From DQG towards DQG+T1+T2, one inequality at a time: hydrogen peroxide (HOOH), (6e, 6o)

The model geometry is C2, with these bond lengths in Å: O1–O2 1.42; O1–H1, O2–H2 0.97. Angle: H1–O1–O2 101°. Dihedral: H1–O1–O2–H2 −117°. H is the Coulomb Hamiltonian of 6 electrons in the 6 natural orbitals of a ¹A CASSCF/cc-pVDZ solution, with 6 inner orbitals (3 a, 3 b) kept full. This finite model is defined by its integrals in double precision, and its lower bounds say nothing about the continuum.

Orbitals (C2 labels; main atomic weights):
1 (b): σ(O–H); O 2p 64%, H 1s 29%
2 (a): σ(O–H); O 2p 67%, H 1s 29%
3 (a): σ(O1–O2); O 2p 97%
4 (b): σ*(O1–O2); O 2p 86%, O 2s 11%
5 (a): σ*(O–H); H 1s 57%, O 2p 23%, non-valence 11%
6 (b): σ*(O–H); H 1s 63%, O 2p 22%

The determinant Φ with occupations |222000⟩ lies at −150.7832 hartree. E is H's lowest singlet eigenvalue, in millihartree (mEh) from there, and −E will be called the correlation energy. Starting from the DQG lower bound, how much does each short violated inequality of type T1 or T2 buy?

Energy bounds are rounded outwards (lower ones down, upper ones up). The gaps and percentages that follow come from the printed numbers.

⟨H⟩ is linear in the one- and two-electron density matrices (the moments), so its minimum under conditions that every state obeys is a lower bound, here certified in interval arithmetic. The minimizing moments are called the optimum. With annihilators a, occupations n = a†a and their total N, ⟨B†B⟩ ≥ 0 for any linear combination B of monomials aa (D), a†a† (Q) or a†a (G). For aaa (T1) or a†aa (T2), the three-electron terms cancel in ⟨B†B + BB†⟩ ≥ 0. The moments are spin-invariant, and obey the sum rules ⟨X(N − 6)⟩ = ⟨XS_z⟩ = 0 for X = 1 or a†a.

Full CI (92 ¹A functions) gives a state Ψ with the leading weights |222000⟩ 0.948, |220200⟩ 0.025, |112011⟩ 0.0091, |121110⟩ 0.0036, |211101⟩ 0.0036, |202020⟩ 0.0027 and occupations 1.977, 1.976, 1.941, 0.059, 0.024, 0.023. Ψ proves E ≤ −101.955 and is numerically exact, so a lower bound's gap to that is its own slack. DQG gives E ≥ −106.74, a gap of 4.7% of the correlation energy, and DQG+T1+T2 gives E ≥ −102.184 (0.22%, in 0.8 s). Each step below finds a few monomials that expose a violation in the last optimum, imposes the condition on all their combinations (a small block of its matrix), and minimizes again. Progress is given as a share of the way from DQG to DQG+T1+T2. Moments are uncertified, and those of the DQG optimum include the occupations 1.975, 1.974, 1.938, 0.062, 0.026, 0.026.

Step 1. The optimum violates T2 on orbitals 2 [σ(O–H)], 3 [σ(O1–O2)], 4 [σ*(O1–O2)] and 6 [σ*(O–H)]. Take B₁ = a†₃↓a₃↑a₂↑ and B₂ = a†₆↓a₄↑a₃↑ (braces are anticommutators).
rounded mean of | Ψ | DQG
{B₁†, B₁} = n₂↑n₃↑(1−n₃↓) + (1−n₂↑)(1−n₃↑)n₃↓ = n₃↓ + n₂↑n₃↑ − n₂↑n₃↓ − n₃↑n₃↓ | 0.0028 | 0.0024
{B₂†, B₂} = n₃↑n₄↑(1−n₆↓) + (1−n₃↑)(1−n₄↑)n₆↓ | 0.0006 | −0.0001
{B₁†, B₂} = −[n₃↑ + (1−n₃↑)]a†₂↑a†₆↓a₄↑a₃↓ = −a†₂↑a†₆↓a₄↑a₃↓ | −0.0003 | −0.0024
The last column's −0.0001 for B₂ is already impossible, and the cross term makes it worse. For B = B₁ + B₂, ⟨B†B + BB†⟩ = 0.0024 − 0.0001 − 2×0.0024 = −0.0025, against 0.0028 in Ψ. Then E ≥ −106.68, up by 0.06, and 1.3% of the way.

Step 2. The optimum violates T2 on orbitals 1 [σ(O–H)], 3 [σ(O1–O2)], 4 [σ*(O1–O2)] and 5 [σ*(O–H)]. Take B₁ = a†₃↓a₃↑a₁↑ and B₂ = a†₅↓a₄↑a₃↑.
rounded mean of | Ψ | after step 1
{B₁†, B₁} = n₁↑n₃↑(1−n₃↓) + (1−n₁↑)(1−n₃↑)n₃↓ = n₃↓ + n₁↑n₃↑ − n₁↑n₃↓ − n₃↑n₃↓ | 0.0029 | 0.0022
{B₂†, B₂} = n₃↑n₄↑(1−n₅↓) + (1−n₃↑)(1−n₄↑)n₅↓ | 0.0006 | −0.0002
{B₁†, B₂} = −[n₃↑ + (1−n₃↑)]a†₁↑a†₅↓a₄↑a₃↓ = −a†₁↑a†₅↓a₄↑a₃↓ | −0.0003 | −0.0027
The last column's −0.0002 for B₂ is already impossible, and the cross term makes it worse. For B = B₁ + B₂, ⟨B†B + BB†⟩ = 0.0022 − 0.0002 − 2×0.0027 = −0.0034, against 0.0029 in Ψ. Then E ≥ −106.55, up by 0.13, and 4.2% of the way.

Step 3. The optimum violates T2 on orbitals 1 [σ(O–H)], 3 [σ(O1–O2)], 4 [σ*(O1–O2)] and 5 [σ*(O–H)]. Take B₁ = a†₅↓a₄↑a₁↑ and B₂ = a†₄↓a₄↑a₃↑.
rounded mean of | Ψ | after step 2
{B₁†, B₁} = n₁↑n₄↑(1−n₅↓) + (1−n₁↑)(1−n₄↑)n₅↓ = n₅↓ + n₁↑n₄↑ − n₁↑n₅↓ − n₄↑n₅↓ | 0.0315 | 0.0310
{B₂†, B₂} = n₃↑n₄↑(1−n₄↓) + (1−n₃↑)(1−n₄↑)n₄↓ | 0.0009 | −0.0003
{B₁†, B₂} = −[n₄↑ + (1−n₄↑)]a†₁↑a†₄↓a₅↓a₃↑ = −a†₁↑a†₄↓a₅↓a₃↑ | 0.0033 | 0.0065
The last column's −0.0003 for B₂ is already impossible, and the cross term makes it worse. For B = B₁ − 3B₂, ⟨B†B + BB†⟩ = 0.0310 − 9×0.0003 − 6×0.0065 = −0.0107, against 0.0198 in Ψ. Then E ≥ −106.26, up by 0.29, and 11% of the way.

Step 4. The optimum violates T2 on orbitals 2 [σ(O–H)], 3 [σ(O1–O2)], 4 [σ*(O1–O2)] and 6 [σ*(O–H)]. Take B₁ = a†₂↓a₆↑a₃↑ and B₂ = a†₃↓a₄↑a₃↑.
rounded mean of | Ψ | after step 3
{B₁†, B₁} = (1−n₂↓)n₃↑n₆↑ + n₂↓(1−n₃↑)(1−n₆↑) = n₂↓ − n₂↓n₃↑ − n₂↓n₆↑ + n₃↑n₆↑ | 0.0316 | 0.0326
{B₂†, B₂} = n₃↑(1−n₃↓)n₄↑ + (1−n₃↑)n₃↓(1−n₄↑) | 0.0009 | −0.0003
{B₁†, B₂} = −[n₃↑ + (1−n₃↑)]a†₃↓a†₆↑a₄↑a₂↓ = −a†₃↓a†₆↑a₄↑a₂↓ | 0.0033 | 0.0076
The last column's −0.0003 for B₂ is already impossible, and the cross term makes it worse. For B = B₁ − 3B₂, ⟨B†B + BB†⟩ = 0.0326 − 9×0.0003 − 6×0.0076 = −0.0157, against 0.0199 in Ψ. Then E ≥ −106.04, up by 0.22, and 15% of the way.

Step 5. The optimum violates T1 on orbitals 1, 2 [σ(O–H)], 3 [σ(O1–O2)], 4 [σ*(O1–O2)] and 5 [σ*(O–H)]. Take B₁ = a₄↓a₃↑a₂↑ and B₂ = a₅↓a₂↑a₁↑.
rounded mean of | Ψ | after step 4
{B₁†, B₁} = n₂↑n₃↑n₄↓ + (1−n₂↑)(1−n₃↑)(1−n₄↓) = 1 − n₂↑ − n₃↑ − n₄↓ + n₂↑n₃↑ + n₂↑n₄↓ + n₃↑n₄↓ | 0.0028 | 0.0027
{B₂†, B₂} = n₁↑n₂↑n₅↓ + (1−n₁↑)(1−n₂↑)(1−n₅↓) | 0.0018 | 0.0002
{B₁†, B₂} = −[n₂↑ + (1−n₂↑)]a†₃↑a†₄↓a₅↓a₁↑ = −a†₃↑a†₄↓a₅↓a₁↑ | 0.0005 | 0.0023
In the last column the cross term's size exceeds the Cauchy–Schwarz limit √(0.0027×0.0002) = 0.0007. For B = B₁ − B₂, ⟨B†B + BB†⟩ = 0.0027 + 0.0002 − 2×0.0023 = −0.0017, against 0.0036 in Ψ. Then E ≥ −106.03, up by 0.01, and 16% of the way.

Step 6. The optimum violates T1 on orbitals 2 [σ(O–H)] and 5, 6 [σ*(O–H)]. Take B₁ = a₆↑a₅↓a₅↑ and B₂ = a₆↑a₂↓a₂↑.
rounded mean of | Ψ | after step 5
{B₁†, B₁} = n₅↑n₅↓n₆↑ + (1−n₅↑)(1−n₅↓)(1−n₆↑) = 1 − n₅↑ − n₅↓ − n₆↑ + n₅↑n₅↓ + n₅↑n₆↑ + n₅↓n₆↑ | 0.9749 | 0.9862
{B₂†, B₂} = n₂↑n₂↓n₆↑ + (1−n₂↑)(1−n₂↓)(1−n₆↑) | 0.0054 | 0.0018
{B₁†, B₂} = [n₆↑ + (1−n₆↑)]a†₅↑a†₅↓a₂↓a₂↑ = a†₅↑a†₅↓a₂↓a₂↑ | −0.0526 | −0.0525
In the last column the cross term's size exceeds the Cauchy–Schwarz limit √(0.9862×0.0018) = 0.0421. For B = B₁ + 14B₂, ⟨B†B + BB†⟩ = 0.9862 + 196×0.0018 − 28×0.0525 = −0.1310, against 0.5605 in Ψ. Then E ≥ −106.03, with no visible gain.

Step 7. The optimum violates T1 on orbitals 1, 2 [σ(O–H)], 3 [σ(O1–O2)], 4 [σ*(O1–O2)] and 5, 6 [σ*(O–H)]. Take B₁ = a₅↓a₃↑a₁↑, B₂ = a₆↓a₃↑a₂↑ and B₃ = a₄↑a₃↓a₃↑.
rounded mean of | Ψ | after step 6
{B₁†, B₁} = n₁↑n₃↑n₅↓ + (1−n₁↑)(1−n₃↑)(1−n₅↓) = 1 − n₁↑ − n₃↑ − n₅↓ + n₁↑n₃↑ + n₁↑n₅↓ + n₃↑n₅↓ | 0.0060 | 0.0047
{B₂†, B₂} = n₂↑n₃↑n₆↓ + (1−n₂↑)(1−n₃↑)(1−n₆↓) | 0.0055 | 0.0033
{B₃†, B₃} = n₃↑n₃↓n₄↑ + (1−n₃↑)(1−n₃↓)(1−n₄↑) | 0.0005 | 0.0001
{B₁†, B₂} = [n₃↑ + (1−n₃↑)]a†₁↑a†₅↓a₆↓a₂↑ = a†₁↑a†₅↓a₆↓a₂↑ | −0.0048 | −0.0031
{B₁†, B₃} = −[n₃↑ + (1−n₃↑)]a†₁↑a†₅↓a₄↑a₃↓ = −a†₁↑a†₅↓a₄↑a₃↓ | −0.0003 | −0.0017
{B₂†, B₃} = −[n₃↑ + (1−n₃↑)]a†₂↑a†₆↓a₄↑a₃↓ = −a†₂↑a†₆↓a₄↑a₃↓ | −0.0003 | −0.0014
For B = B₁ + B₂ + B₃, the last column gives ⟨B†B + BB†⟩ = 0.0047 + 0.0033 + 0.0001 − 2×0.0031 − 2×0.0017 − 2×0.0014 = −0.0043, against 0.0012 in Ψ. Then E ≥ −105.85, up by 0.18, and 20% of the way.

Step 8. The optimum violates T2 on orbitals 1, 2 [σ(O–H)] and 5, 6 [σ*(O–H)]. Take B₁ = a†₆↓a₂↑a₁↑ and B₂ = a†₁↓a₅↑a₁↑.
rounded mean of | Ψ | after step 7
{B₁†, B₁} = n₁↑n₂↑(1−n₆↓) + (1−n₁↑)(1−n₂↑)n₆↓ = n₆↓ + n₁↑n₂↑ − n₁↑n₆↓ − n₂↑n₆↓ | 0.9748 | 0.9882
{B₂†, B₂} = n₁↑(1−n₁↓)n₅↑ + (1−n₁↑)n₁↓(1−n₅↑) | 0.0057 | 0.0011
{B₁†, B₂} = [n₁↑ + (1−n₁↑)]a†₁↓a†₂↑a₆↓a₅↑ = a†₁↓a†₂↑a₆↓a₅↑ | 0.0505 | 0.0535
In the last column the cross term's size exceeds the Cauchy–Schwarz limit √(0.9882×0.0011) = 0.0330. For B = B₁ − 13B₂, ⟨B†B + BB†⟩ = 0.9882 + 169×0.0011 − 26×0.0535 = −0.2169, against 0.6251 in Ψ. Then E ≥ −105.83, up by 0.02, and 20% of the way.

Some later steps, taken in the same way:
step | type | the block's lowest eigenvalue | E ≥ | of the way | gap over −E
10 | T2 | −0.0014 | −105.76 | 22% | 3.7%
15 | T1 | −0.00044 | −105.33 | 31% | 3.3%
20 | T2 | −0.00059 | −105.16 | 35% | 3.1%
30 | T1 | −0.00055 | −104.63 | 46% | 2.6%
40 | T1 | −0.00035 | −104.52 | 49% | 2.5%

At step 10, withdrawing the block of step 1, 2, 3, 4, 5, 6, 7 or 8 would cost under 0.01, under 0.01, 0.18, 0.38, under 0.01, 0.01, 0.26 or under 0.01 mEh. After step 40, the whole matrices still have an eigenvalue of −0.0016 in T1 and −0.0033 in T2.